Quantum Max Cut on a polyhedron of 4 triangles and 4 pentagons

On 10 qubits, hᵢⱼ = (1 − SWAPᵢⱼ)/2 projects on a singlet. Bound the top eigenvalue λ of Σ hᵢⱼ over the 16 edges 1–2, 1–7, 1–8, 2–3, 2–4, 3–4, 3–9, 4–5, 4–6, 5–6, 5–10, 6–7, 7–8, 8–9, 8–10, 9–10.

Bounds are rounded outwards (lower ones down, upper ones up). Percentages come from the printed bounds, and the share of λ that the matching achieves is rounded down.

Any state's score bounds λ from below. A maximum cut, {1,4,7,9,10} | {2,3,5,6,8}, misses 1–7, 2–3, 5–6, 9–10, and scores 12/2 as a product state. Singlets on the matching 1–2, 3–9, 4–6, 5–10, 7–8 leave 1/4 on the other edges, and score 5 + 11/4 = 7.75.

From above, a star of d edges has Σh ≤ (d+1)/2, so the positive parts of 2⟨h⟩ − 1 form a fractional matching. Its dual, yᵢ + yⱼ ≥ 1 with y = 1/2 on every vertex, gives λ ≤ (16 + 5)/2 = 10.5.

Squares of Hermitian operators are nonnegative, and expand by h² = h and {hᵢⱼ, hᵢₖ} = (hᵢⱼ + hᵢₖ − hⱼₖ)/2. Images are under the 8 symmetries generated by (1 2)(3 7)(4 8)(5 10)(6 9) and (1 3 10 6)(2 9 5 7)(4 8).
  (4 − 3h₁,₂ − h₁,₇ − 2h₁,₈)² = 16 − 10.5h₁,₂ − 4.5h₁,₇ − 8h₁,₈ − 1.5h₂,₇ − 3h₂,₈ − h₇,₈, weight 1, 8 images
  (3 − 2(h₁,₇ + h₁,₈ + h₇,₈))² = 9 − 6(h₁,₇ + h₁,₈ + h₇,₈), weight 2, 4 images
The weighted sum is ≥ 0, with constant 8×16 + 4×2×9 = 200. Dropping non-edges, each coefficient of −h should reach 21:
  1–2, 3–9, 5–10, 6–7: 2×10.5 = 21
  1–7, 2–3, 5–6, 9–10: 2×4.5 + 2×6 = 21
  8 edges like 1–8: 8 + 1 + 2×6 = 21
So λ ≤ 200/21 < 9.5239.

Diagonalization certifies 8.66507 ≤ λ ≤ 8.66508. Measured from the lower end, the stars are 21% off and these squares 9.9%. At level k of a hierarchy, a semidefinite program finds the best sum of squares of degree-k polynomials in Paulis or swaps:
  Pauli level 1 (9 moments): λ ≤ 11.5001, 33% off
  swap level 1 (104 moments): λ ≤ 8.9993, 3.9% off
  Pauli level 2 (104 moments): λ ≤ 8.7427, 0.90% off
  swap level 1 plus products of two edges (375 moments, 0.3 s): λ ≤ 8.66508, <0.001% off

Uncertified ⟨h⟩ at swap level 1 (in brackets, the top eigenstate), for one edge of each symmetry class: 0.79 (0.85) on 1–2, 0.40 (0.30) on 1–7, 0.53 (0.51) on 1–8.

Total spin 5 scores 0. For each lower total spin S, the top eigenvalue, and its bound from swap level 1 with ⟨hS²⟩ = S(S+1)⟨h⟩ imposed:
  S = 4, irrep [9,1], dimension 10 − 1 = 9: x/2 ≈ 2.781, where x² − 7x + 8 = 0; bound 2.892
  S = 3, irrep [8,2], dimension 45 − 10 = 35: 5.309; bound 5.494
  S = 2, irrep [7,3], dimension 120 − 45 = 75: 6.936; bound 7.295
  S = 1, irrep [6,4], dimension 210 − 120 = 90: 8.030; bound 8.469
  S = 0, irrep [5,5], dimension 252 − 210 = 42: 8.665; bound 8.997
Only S = 0 has a bound reaching λ.

By the printed squares alone, the matching achieves 7.75/9.5239 ≥ 81.3% of λ.